Foreseeing from small pieces where a 2-RDM bound needs help: 10 electrons in 8 orbitals of dioxirane

Dioxirane (CH₂O₂, SMILES C1OO1, with its heavy atoms numbered from the left). Bond lengths in Å: C–O2, C–O3 1.36; C–H5 1.09. We keep 10 electrons in 8 localized RHF/cc-pVDZ orbitals, and freeze the other 14. Filled in the mean field: 1 = σ(C–O2), 2 = σ(C–O3), 3 = σ(C–H5), 4 = p(O2), 5 = p(O3). Empty: 6 = σ*(C–O2), 7 = σ*(C–O3), 8 = σ*(C–H5).

H = Σ h_pq E_pq + ½ Σ (pq|rs)(E_pq E_rs − δ_qr E_ps), where E_pq = a_p†a_q + b_p†b_q, and a and b annihilate up and down electrons. Our bounds are for this finite model, defined by these rounded integrals, with h_pq = h_qp, (pq|rs) = (qp|rs) = (rs|pq) and all others zero. Repulsion integrals under 15 were replaced by their mean field. All energies are in millihartree.
h11 = −5259, h22 = −5259, h33 = −4161, h44 = −4569, h55 = −4569, h66 = −4178, h77 = −4178, h88 = −3284, h12 = −139, h13 = −81, h14 = −32, h16 = 160, h17 = −138, h18 = −41, h23 = −81, h25 = −32, h26 = −138, h27 = 160, h28 = −41, h34 = −89, h35 = −89, h36 = −144, h37 = −144, h38 = −521, h45 = −95, h48 = 36, h58 = 36, h67 = −68, h68 = −15, h78 = −15
(11|11) = 804, (11|22) = 409, (11|33) = 386, (11|44) = 652, (11|55) = 348, (11|66) = 674, (11|77) = 436, (11|88) = 390, (22|22) = 804, (22|33) = 386, (22|44) = 348, (22|55) = 652, (22|66) = 436, (22|77) = 674, (22|88) = 390, (33|33) = 720, (33|44) = 288, (33|55) = 288, (33|66) = 445, (33|77) = 445, (33|88) = 644, (44|44) = 795, (44|55) = 344, (44|66) = 552, (44|77) = 346, (44|88) = 293, (55|55) = 795, (55|66) = 346, (55|77) = 552, (55|88) = 293, (66|66) = 648, (66|77) = 481, (66|88) = 446, (77|77) = 648, (77|88) = 446, (88|88) = 631
(14|14) = 51, (16|16) = 172, (25|25) = 51, (27|27) = 172, (36|36) = 29, (37|37) = 29, (38|38) = 154, (46|46) = 24, (57|57) = 24, (67|67) = 24, (68|68) = 26, (78|78) = 26
(11|16) = −99, (11|17) = 27, (11|26) = 18, (11|27) = 46, (11|34) = 16, (11|36) = 41, (11|38) = 86, (11|48) = −18, (11|67) = 28, (11|68) = 17, (11|78) = −17, (22|16) = 46, (22|17) = 18, (22|26) = 27, (22|27) = −99, (22|35) = 16, (22|37) = 41, (22|38) = 86, (22|58) = −18, (22|67) = 28, (22|68) = −17, (22|78) = 17, (33|14) = 16, (33|16) = 89, (33|18) = 20, (33|25) = 16, (33|27) = 89, (33|28) = 20, (33|48) = 23, (33|58) = 23, (44|16) = −172, (44|17) = 21, (44|26) = 17, (44|36) = 30, (44|38) = 44, (44|48) = −46, (44|67) = 23, (55|17) = 17, (55|26) = 21, (55|27) = −172, (55|37) = 30, (55|38) = 44, (55|58) = −46, (55|67) = 23, (66|16) = −18, (66|17) = 18, (66|27) = 73, (66|36) = 25, (66|38) = 108, (66|67) = 21, (66|78) = −16, (77|16) = 73, (77|26) = 18, (77|27) = −18, (77|37) = 25, (77|38) = 108, (77|67) = 21, (77|68) = −16, (88|16) = 87, (88|18) = 15, (88|27) = 87, (88|28) = 15, (88|48) = 22, (88|58) = 22
(13|36) = 16, (14|46) = −28, (16|27) = 40, (16|38) = 35, (16|48) = 24, (17|67) = 16, (18|68) = 15, (23|37) = 16, (25|57) = −28, (26|67) = 16, (27|38) = 35, (27|58) = 24, (28|78) = 15, (36|68) = 22, (37|78) = 22

We want to raise a lower bound on the energy E of the lowest singlet. In a large molecule, trying every condition would be too slow. Can small pieces of it, as in the method of increments, tell us which to add? The variational 2-RDM (two-electron reduced density matrix) lower bound, or bootstrap, is a semidefinite program. Its unknowns are the one- and two-body moments (expectation values), and it minimizes ⟨H⟩ under conditions that the true state meets. The moments that it finds, the minimizer, need not be those of any state. They can be taken real, and averaged over spin rotations. We start with the sum rules ⟨N⟩ = 10, ⟨E_pq N⟩ = 10⟨E_pq⟩ and ⟨S²⟩ = 0, and with ⟨O†O⟩ ≥ 0 for every O that removes two electrons (the P condition), adds two (Q) or moves one (G). At each step we try several further conditions, and keep the cheapest that gains at least half as much as the best.

For orbital 1, say, α1 = a1†a1, β1 = b1†b1, α1′ = 1 − α1, n1 = E11, m1 = 2 − n1, S1 is its spin, and z1, s1 and d1 project on zero, single and double occupation. A configuration lists the number of electrons in each orbital. The upper bound comes from a truncated configuration-interaction (CI) trial state, here multireference CISD (up to two electrons moved from 22222000, 02222200 or 20222020), at −27569.095. Its main configurations, with their weights rounded down, are 22222000 97.2%, 02222200 0.74%, 20222020 0.74%, 22022002 0.72%, 11222110 0.08%, 12122101 0.06%. We build several such states with the help of full CI, which is affordable here, and pick one with a small error. Full CI also guides the search, by showing how much is left to gain. Numbers are computed in floating point unless they are called proved. Proved bounds are rounded outwards. Unproved energies and gains can be off by 1 in their last digit, as we round them so that they add up. Working uses the printed numbers, an expectation value given without working uses the unrounded moments, and a 0 may be a small number rounded.

We group each empty orbital with the filled one with which it has the largest exchange integral (pq|pq), which gives {1,6}, {2,7}, {3,8}, {4} and {5}. A piece is a few of these groups, with the other orbitals frozen at their mean-field occupations. P, Q and G are exact for two electrons or two holes, so the error starts with pairs of groups. We compare them with the lowest singlet of each such piece that has two to four empty orbitals.
piece | filled orbitals | largest integral that excites both | gap
{1,2,6,7} | σ(C–O2) and σ(C–O3) | (16|27) = 40 | 0.185
{1,3,6,8} | σ(C–O2) and σ(C–H5) | (16|38) = 35 | 0.475
{2,3,7,8} | σ(C–O3) and σ(C–H5) | (27|38) = 35 | 0.475
If these errors simply added, the whole bound's would be 1.135.

Step 1. P, Q and G give −27571.718, which leaves a gap of 2.623. We show a few of the moments, rounded, in units of 10⁻⁴. We mostly pick ones that differ a lot from the trial state's, or that a test below depends on.
moment | meaning | trial state | minimizer
z3 | σ(C–H5) empty | 77 | 89
m3n6 | holes in σ(C–H5) times electrons in σ*(C–O2) | 17 | 122
m3n7 | holes in σ(C–H5) times electrons in σ*(C–O3) | 17 | 122
m3n8 | holes in σ(C–H5) times electrons in σ*(C–H5) | 309 | 344
S3·S8 | spin correlation of σ(C–H5) and σ*(C–H5) | −10 | −6
E63² | a pair from σ(C–H5) to σ*(C–O2) | −250 | −515
E86² | a pair from σ*(C–O2) to σ*(C–H5) | 21 | 37
Against the trial state, the minimizer changes the terms of H that move no electrons by +5.08. Among the others, it saves most on moving a pair from σ(C–H5) to σ*(C–O2) (−0.77), then a pair from σ(C–H5) to σ*(C–O3) (−0.77), then a pair from σ(C–O2) to σ*(C–O2) (−0.57).
With K = n6 + n7 + n8 electrons excited, ⟨K(K − 1)⟩/⟨K⟩ would be 1 for double excitations alone. It is 1.03 in the trial state and 1.93 in the minimizer, whose excitations come in larger bunches.

To find the numbered tests, we scan thousands of simple inequalities at the minimizer, and pick a few that it breaks, favouring short ones with a large estimated gain.

Erdahl's T1 condition is ⟨O†O + OO†⟩ ≥ 0 for any sum O of products of three annihilators. The three-body terms cancel.
(1) This tests the amplitude for moving a pair from σ*(C–O2) to σ*(C–H5) with the T1 operators u = a3a8b8, v = a3a6b6 and w = a3a7b7, writing (u,v) for ⟨u†v + vu†⟩.
(u,u) = ⟨α3α8β8 + α3′α8′β8′⟩ = ⟨½ m3 + d8 − ½ m3n8⟩ = ½(182) + 79 − ½(344) = −2, which is already impossible
(v,v) = ⟨α3α6β6 + α3′α6′β6′⟩ = ⟨½ m3 + d6 − ½ m3n6⟩ = ½(182) + 91 − ½(122) = 121
(w,w) = ⟨α3α7β7 + α3′α7′β7′⟩ = ⟨½ m3 + d7 − ½ m3n7⟩ = ½(182) + 91 − ½(122) = 121
(u,v) = ⟨a8†b8†b6a6⟩ = ⟨½ E86²⟩ = ½(37) = 18.5
(u,w) = ⟨a8†b8†b7a7⟩ = ⟨½ E87²⟩ = ½(37) = 18.5
(v,w) = ⟨a7†b7†b6a6⟩ = ⟨½ E76²⟩ = ½(15) = 7.5
For O = 10u − v − w, (O,O) = 100(−2) + 121 + 121 − 20(18.5) − 20(18.5) + 2(7.5) = −683, which is impossible. The trial state gives 327.

(2) An odd number of electrons in σ*(C–H5) leaves a net spin. With Y = n8 − 1 and T = 2 S3 + S8, Y + 2Tz is odd, so its square is at least 1, and averaging over rotations gives 3Y² + 4T² ≥ 3.
⟨Y²⟩ = ⟨1 − n8 + 2 d8⟩ = 10000 − 182 + 2(79) = 9976
⟨T²⟩ = ⟨3 s3 + ¾ s8 + 4 S3·S8⟩ = 3(5) + ¾(25) + 4(−6) = 9.75
⟨3Y² + 4T² − 3⟩ = 3(9976) + 4(9.75) − 30000 = −33, which is impossible. The trial state gives 26.1.

T2 is like T1, but for products of a creator followed by two annihilators. Braces limit O to some orbitals. Doublet or quartet limits O to that spin. We can ask that a few orbitals have a positive reduced density matrix, with only the electron numbers and spins that the other orbitals can complete. Its higher moments are new unknowns, shared with any other condition on those orbitals.
A condition's cost is its number of Lagrange multipliers: one for an equation or inequality, and r(r + 1)/2 for each spin block with r rows, which makes 6304 for P, Q and G. Its gain is the rise in the bound when we add it and solve again. Its gain in its piece is defined in the same way, for the piece made of its own orbitals, with the conditions kept so far that lie there.
condition | cost | gain in its piece | gain
T1 on {1,2,6,7} | 220 | 0.161 | 0.161
T1 on {1,3,6,8} | 220 | 0.460 | 0.331
T1 on {2,3,7,8} | 220 | 0.460 | 0.331
quartet T2 on {1,3,6,8} | 300 | 0.460 | 0.337
density matrix of {1,2,6,7} | 902 | 0.185 | 0.392
density matrix of {2,3,7,8} | 902 | 0.475 | 0.536
We keep T1 on {1,3,6,8}, and the gap falls to 2.292.

Step 2.
moment | meaning | trial state | minimizer
m3n7 | holes in σ(C–H5) times electrons in σ*(C–O3) | 17 | 125
m3n8 | holes in σ(C–H5) times electrons in σ*(C–H5) | 309 | 336
n7n8 | electrons in σ*(C–O3) times electrons in σ*(C–H5) | 15 | 115
E76 | an electron from σ*(C–O2) to σ*(C–O3) | −28 | −52
E73² | a pair from σ(C–H5) to σ*(C–O3) | −250 | −536
⟨K(K − 1)⟩/⟨K⟩ is 1.73, against 1.03 in the trial state.

The negative eigenvalues of the whole T1 matrix, over spin orbitals, add up to −597 in those units, with most weight on products of the orbitals 378 (9%), 368 (7%), 237 (7%) and 127 (6%). Those of T2 add up to −2964, led by 8†27 (3%), 2†38 (3%), 3†38 (3%) and 7†27 (3%).

(3) This tests the amplitude for moving an electron from σ*(C–O2) to σ*(C–O3) with the T1 operators u = a3a6a8 and v = a3a7a8.
(u,u) = ⟨α3α6α8 + α3′α6′α8′⟩ = ⟨½ m3 − ¼ m3n6 − ¼ m3n8 + ¼ n6n8 + ⅓ S3·S6 + ⅓ S3·S8 + ⅓ S6·S8⟩ = ½(181) − ¼(63) − ¼(336) + ¼(64) + ⅓(0) + ⅓(−6) + ⅓(1) ≈ 5.1
(v,v) = ⟨α3α7α8 + α3′α7′α8′⟩ = ⟨½ m3 − ¼ m3n7 − ¼ m3n8 + ¼ n7n8 + ⅓ S3·S7 + ⅓ S3·S8 + ⅓ S7·S8⟩ = ½(181) − ¼(125) − ¼(336) + ¼(115) + ⅓(−1) + ⅓(−6) + ⅓(2) ≈ 2.3
(u,v) = ⟨−a7†a6α3′ + a7†a6α8⟩ = ⟨−⅙ E76m3 + ⅙ E76n8 − ⅙ E73E36 − ⅙ E86E78⟩ = −⅙(−40) + ⅙(−9) − ⅙(−19) − ⅙(−12) ≈ 10.3
For O = u − v, (O,O) = 5.1 + 2.3 − 2(10.3) = −13.2, which is impossible. The trial state gives 6.

T2′ extends T2 by letting each of its two squares add its own single annihilators, on any of the same orbitals, to O.
condition | cost | gain in its piece | gain
T1 on {1,2,6,7} | 220 | 0.161 | 0.157
T1 on {2,3,7,8} | 220 | 0.460 | 0.171
quartet T2 on {1,2,6,7} | 300 | 0.161 | 0.245
quartet T2 on {2,3,7,8} | 300 | 0.460 | 0.231
T1 on {2,3,4,7,8} | 875 | 0.460 | 0.205
density matrix of {1,3,6,8} | 902 | 0.015 | 0.205
density matrix of {2,3,7,8} | 902 | 0.475 | 0.356
quartet T2 on {2,3,4,7,8} | 1275 | 0.461 | 0.295
T2′ on {1,3,6,8} | 2928 | 0.015 | 0.117
We keep quartet T2 on {1,2,6,7}, and the gap falls to 2.047.

Step 3.
moment | meaning | trial state | minimizer
m3n7 | holes in σ(C–H5) times electrons in σ*(C–O3) | 17 | 126
m3n8 | holes in σ(C–H5) times electrons in σ*(C–H5) | 309 | 337
m4n8 | holes in p(O2) times electrons in σ*(C–H5) | 6 | 28
n7n8 | electrons in σ*(C–O3) times electrons in σ*(C–H5) | 15 | 120
E73² | a pair from σ(C–H5) to σ*(C–O3) | −250 | −515
⟨K(K − 1)⟩/⟨K⟩ is 1.71, against 1.03 in the trial state.

(4) An odd number of electrons in σ(C–H5), p(O2), p(O3) and σ*(C–H5) leaves a net spin. With Y = m3 + m4 + m5 − n8 − 1 and T = S3 + S4 + S5 + S8, Y + 2Tz is odd, so 3Y² + 4T² ≥ 3.
⟨Y²⟩ = ⟨1 − m3 − m4 − m5 + 3 n8 + 2 z3 + 2 z4 + 2 z5 + 2 d8 + 2 m3m4 + 2 m3m5 − 2 m3n8 + 2 m4m5 − 2 m4n8 − 2 m5n8⟩ = 10000 − 180 − 19 − 18 + 3(179) + 2(86) + 2(4) + 2(4) + 2(81) + 2(21) + 2(20) − 2(337) + 2(1) − 2(28) − 2(26) = 9972
⟨T²⟩ = ⟨¾ s3 + ¾ s4 + ¾ s5 + ¾ s8 + 2 S3·S4 + 2 S3·S5 + 2 S3·S8 + 2 S4·S5 + 2 S4·S8 + 2 S5·S8⟩ = ¾(9) + ¾(10) + ¾(11) + ¾(16) + 2(2) + 2(2) + 2(−6) + 2(−1) + 2(−4) + 2(−4) = 12.5
⟨3Y² + 4T² − 3⟩ = 3(9972) + 4(12.5) − 30000 = −34, which is impossible. The trial state gives 8.3.

From here on, if no candidate gains much, we also try T2′ on one or two pieces of three groups, which we pick by an estimate on the whole molecule.
condition | cost | gain in its piece | gain
T1 on {2,3,7,8} | 220 | 0.460 | 0.186
T1 on {1,2,5,6,7} | 875 | 0.001 | 0.014
density matrix of {1,3,6,8} | 902 | 0.015 | 0.219
density matrix of {2,3,7,8} | 902 | 0.475 | 0.404
T1 on {1,2,3,6,7,8} | 2695 | 0.733 | 0.696
We keep the density matrix of {2,3,7,8}, and the gap falls to 1.643.

Step 4.
moment | meaning | trial state | minimizer
m3n6 | holes in σ(C–H5) times electrons in σ*(C–O2) | 17 | 70
m3n8 | holes in σ(C–H5) times electrons in σ*(C–H5) | 309 | 328
n6n8 | electrons in σ*(C–O2) times electrons in σ*(C–H5) | 15 | 72
E76 | an electron from σ*(C–O2) to σ*(C–O3) | −28 | −47
E61E84 | electrons from σ(C–O2) to σ*(C–O2) and from p(O2) to σ*(C–H5) | −442 | −547
Against the trial state, the minimizer changes the terms of H that move no electrons by +3.74. Among the others, it saves most on moving an electron from σ*(C–O2) to σ*(C–O3) (−0.54), then two electrons from σ(C–O2) and p(O2) to σ*(C–O2) and σ*(C–H5) (−0.51), then two electrons from σ(C–O3) and p(O3) to σ*(C–O3) and σ*(C–H5) (−0.47).
⟨K(K − 1)⟩/⟨K⟩ is 1.42, against 1.03 in the trial state.

The negative eigenvalues of T1 add up to −317, led by 378 (12%), 368 (10%), 138 (7%) and 267 (6%). Those of T2 add up to −1644, led by 6†38 (4%), 8†16 (3%), 1†38 (3%) and 3†38 (3%).

(5) This tests the amplitude for moving an electron from σ*(C–O2) to σ*(C–O3) with the T1 operators u = a3a7a8, v = a3a6a8 and w = a1a3a8.
(u,u) = ⟨α3α7α8 + α3′α7′α8′⟩ = ⟨½ m3 − ¼ m3n7 − ¼ m3n8 + ¼ n7n8 + ⅓ S3·S7 + ⅓ S3·S8 + ⅓ S7·S8⟩ = ½(178) − ¼(40) − ¼(328) + ¼(32) + ⅓(−1) + ⅓(−8) + ⅓(1) ≈ 2.3
(v,v) = ⟨α3α6α8 + α3′α6′α8′⟩ = ⟨½ m3 − ¼ m3n6 − ¼ m3n8 + ¼ n6n8 + ⅓ S3·S6 + ⅓ S3·S8 + ⅓ S6·S8⟩ = ½(178) − ¼(70) − ¼(328) + ¼(72) + ⅓(−1) + ⅓(−8) + ⅓(3) = 5.5
(w,w) = ⟨α1α3α8 + α1′α3′α8′⟩ = ⟨½ n8 + ¼ m1m3 − ¼ m1n8 − ¼ m3n8 + ⅓ S1·S3 + ⅓ S1·S8 + ⅓ S3·S8⟩ = ½(177) + ¼(37) − ¼(41) − ¼(328) + ⅓(−3) + ⅓(0) + ⅓(−8) ≈ 1.8
(u,v) = ⟨−a7†a6α3′ + a7†a6α8⟩ = ⟨−⅙ E76m3 + ⅙ E76n8 − ⅙ E73E36 − ⅙ E86E78⟩ = −⅙(−20) + ⅙(10) − ⅙(−7) − ⅙(−14) = 8.5
(u,w) = ⟨a7†a1α3′ − a7†a1α8⟩ = ⟨⅙ E71m3 − ⅙ E71n8 + ⅙ E73E31 + ⅙ E81E78⟩ = ⅙(−5) − ⅙(0) + ⅙(−2) + ⅙(0) ≈ −1.2
(v,w) = ⟨a6†a1α3′ − a6†a1α8⟩ = ⟨⅙ E61m3 − ⅙ E61n8 + ⅙ E63E31 + ⅙ E81E68⟩ = ⅙(2) − ⅙(−3) + ⅙(2) + ⅙(−1) = 1
For O = 3u − 2v + w, (O,O) = 9(2.3) + 4(5.5) + 1.8 − 12(8.5) + 6(−1.2) − 4(1) ≈ −69, which is impossible. The trial state gives 40.

condition | cost | gain in its piece | gain
T1 on {2,3,7,8} | 220 | 0.000 | 0.000
T1 on {2,3,4,7,8} | 875 | 0.000 | 0.012
T1 on {1,2,3,6,7,8} | 2695 | 0.274 | 0.381
T2′ on {1,3,6,8} | 2928 | 0.015 | 0.160
T2′ on {1,3,4,6,8} | 10455 | 0.286 | 0.373
T2′ on {1,2,3,6,7,8} | 30201 | 0.513 | 0.973
The last addition has cut the gain of T1 on {2,3,7,8} from 0.186 to 0.000. We keep T2′ on {1,2,3,6,7,8}, and the gap falls to 0.670.

In one more step we solve with 8 conditions, but the one that we would keep narrows the gap by only 2%. We stop without it.

At four of the four steps, a condition with the largest gain in its piece also gained most in the whole. These four additions cost 31623. Leaving out each addition in turn would lose 0.000, 0.000, 0.000 and 0.973. So the density matrix of {2,3,7,8}, for one, could now be dropped. For comparison, P, Q and G would leave 0.928 with all of T1 at a cost of 15792, or 0.157 with all of T2′ at a cost of 164856.

For the conditions that we kept, the Lagrange multipliers write H as a constant plus terms with nonnegative expectation values (a sum-of-squares certificate, too long to print). Rounding them and the trial state, checking in exact arithmetic and rounding the result outwards proves −27569.765 ≤ E ≤ −27569.094.
Evaluating the certificate in the trial state shows where the remaining gap is, rounded so as to add up: 0.047 in P, 0.094 in Q, 0.287 in G and 0.242 in T2′ on {1,2,3,6,7,8}. The other conditions have under 0.001 each. Full CI gives −27569.210, so 0.115 of the gap is the trial state's own error.